Bose–Hubbard model on the breathing pyrochlore lattice at fixed chemical potential: moment bootstrap

Each site of the infinite breathing pyrochlore lattice (up and down tetrahedra share corners) holds any number of bosons, n = b†b. A site has 3 up bonds and 3 down bonds.
H = −Σ_up (b_i†b_j + h.c.) − ½ Σ_down (b_i†b_j + h.c.) + 8 Σ n_i(n_i − 1) − 10 Σ n_i.
Bound e, the lowest energy per site over all particle numbers.

Bounds and proved ranges are rounded outwards (lower ends down, upper ends up). Gaps come from the rounded bounds.

For a first lower bound, dropping (b_i − b_j)†(b_i − b_j) ≥ 0 from every bond leaves 8n(n − 1) − (29/2)n on each site. For n = 0, 1, 2, … this convex function starts 0, −29/2, −13, 9/2, so e ≥ −29/2.

Trial states give the upper bounds −11.057 from a mean-field product with ⟨n⟩ = 1.23 and |⟨b⟩| = 0.88; −11.198 from a product of clusters of 4 sites.

The bootstrap works with the moments of a large periodic lattice's ground state, which stays a ground state when averaged over the space group, complex conjugation and the global phase. Let 1 be a neighbour of site 0 across an up bond and 2 be a neighbour across a down bond, and average over the choices. Then
e = −10⟨n⟩ + 8⟨b†²b²⟩ − 3⟨b₀†b₁⟩ − (3/2)⟨b₀†b₂⟩.
Minimizing this under constraints that the ground state obeys gives a lower bound. For any operators O, the matrix ⟨O†O′⟩ is positive (positivity), and ⟨[H, O]⟩ = 0 (stationarity). As no O can lower the energy, the matrix G(O, O′) = ½⟨O†[H, O′] + O′†[H, O]⟩ is positive too (stability). For example,
G(b, b) = 10⟨n⟩ − 16⟨b†²b²⟩ + 3⟨b₀†b₁⟩ + (3/2)⟨b₀†b₂⟩
G(b†, b†) = −10 + 22⟨n⟩ + 16⟨b†²b²⟩ − 3⟨b₀†b₁⟩ − (3/2)⟨b₀†b₂⟩
G(n, n) = 3⟨b₀†b₁⟩ + (3/2)⟨b₀†b₂⟩
G(b², b²) = 4⟨b†²b²⟩ − 32⟨b†³b³⟩ + 6⟨b₀†²b₀b₁⟩ + 3⟨b₀†²b₀b₂⟩
G(b†b², b†b²) = −6⟨b†²b²⟩ − 38⟨b†³b³⟩ − 16⟨b†⁴b⁴⟩ + 6⟨b₀†²b₀b₁⟩ + 3⟨b₀†²b₀b₂⟩ + 3⟨b₀†³b₀²b₁⟩ + (3/2)⟨b₀†³b₀²b₂⟩
G(b†², b†²) = −8 + 176⟨n⟩ + 188⟨b†²b²⟩ + 32⟨b†³b³⟩ − 12⟨b₀†b₁⟩ − 6⟨b₀†b₂⟩ − 6⟨b₀†²b₀b₁⟩ − 3⟨b₀†²b₀b₂⟩
G(b, b†b²) = −6⟨b†²b²⟩ − 16⟨b†³b³⟩ + 3⟨b₀†²b₀b₁⟩ + (3/2)⟨b₀†²b₀b₂⟩

The first rung is positivity for the operators 1, b₀², b₀³, and b, b† and n on site 0 and its 6 neighbours. Later rungs add stationarity and stability, which grow with the moments in use, and these groups of operators with their adjoints (not counting any that the first rung has):
hops (12 operators): b_i†b_j, n_j on bonds at site 0
far (36 operators): b within two steps
cubics (62 operators): b_i, n_i b_i, n_i b_j, b_i†b_j² on the hops' bonds
pairs (25 operators): b_i², b_i b_j there
quartics (37 operators): b_i†²b_i², b_i†²b_i b_j, n_i n_j there
integers: ⟨O†(n₀ − m)(n₀ − m − 1)O′⟩ is positive, for m = 0…3 and O of degree 2 or less
Each dual certificate is checked in interval arithmetic. Its residual is controlled by a priori bounds ⟨b†ᵏbᵏ⟩ ≤ 2.0, 1.8, 0.93, 0.57, … for k = 1, 2, …, which follow from G(bᵏ, bᵏ) ≥ 0.

Each row keeps the earlier constraints. Where there was a choice, the first column shows the gap that each candidate would leave, and the best was taken. Gaps to −11.198 are relative to the size of the best trial state's hopping energy, which is 3.54.
gap if added | added | moments | largest matrix | e ≥ | gap | seconds (other candidates excluded)
– | first rung | 11 | 8 | −15.821 | 131% | 0.03
– | stationarity and stability | 24 | 8 | −15.821 | 131% | 0.04
hops 24%, far 131%, cubics 31%, pairs 131%, quartics 72%, integers 93% | hops | 136 | 20 | −12.036 | 24% | 0.1
far 24%, cubics 18%, pairs 19%, quartics 11%, integers 24% | quartics | 335 | 57 | −11.578 | 11% | 0.5
far 11%, cubics 9.8%, pairs 11%, integers 10% | cubics | 874 | 57 | −11.544 | 9.8% | 4
far 8.1%, pairs 9.8%, integers 8.9% | far | 1350 | 57 | −11.484 | 8.1% | 9
pairs 8.1%, integers 7.5% | integers | 1350 | 57 | −11.462 | 7.5% | 10
– | pairs | 1350 | 57 | −11.458 | 7.3% | 11
The last rung has 148 stationarity equations. Its gap is 21% without stability, 18%* without quartics, 12% without hops, 10% without cubics, 8.9% without far, 8.1% without integers, 7.5% without pairs and 7.5% without stationarity. An asterisk means that the solver stalled short of the optimum, and the entry is the best that was certified with those constraints or some of them.

Some optimal moments of the first and last rungs follow. They are uncertified, and quantities at an optimum use their unrounded values. Extremizing a moment on the last rung, with the energy held below the best trial state's, proves a range for it. A dash marks a first-rung moment that isn't in e, or a range that wasn't calculated.
moment | first rung | last rung | proved range
⟨n⟩ | 1.41 | 1.24 | 1.11 to 1.35
⟨b†²b²⟩ | 0.57 | 0.57 | 0.32 to 0.80
⟨b₀†b₁⟩ | 1.41 | 0.83 | 0.59 to 0.99
⟨b₀†b₂⟩ | 1.406 | 0.782 | –
⟨n₀n₁⟩ | – | 1.478 | –
⟨b†³b³⟩ | – | 0.057 | –
At the last optimum, G(b, b†b²)² ≤ G(b, b) G(b†b², b†b²) reads 1.14² ≤ 6.88 × 1.34. The density is strictly between 1 and 2, which excludes a Mott insulator of integer filling. In all, −11.458 ≤ e ≤ −11.198. Fitted to the last rung's moments, the operator A ≈ b₀ + 2.15n₀b₀ − 0.42 Σ_up b_j − 0.28 Σ_down b_j + 0.084n₀ Σ_up b_j + 0.1n₀ Σ_down b_j − 0.4 Σ_up n_j b_j − 0.13 Σ_down n_j b_j has ⟨A†A⟩ = 0.0021 before rounding, against 1.2 for its first term alone, so its square is a nearly tight constraint.

With stationarity, stability, hops, quartics and cubics added, at other chemical potentials:
coefficient of Σ n | e ≥ | trial state's e | ⟨n⟩
−2 | −3.36 | −3.04 | 0.66 to 0.98
−6 | −7.08 | −6.73 | 0.87 to 1.15
−14 | −17.16 | −16.68 | 1.33 to 1.72
−18 | −23.86 | −23.32 | 1.60 to 1.97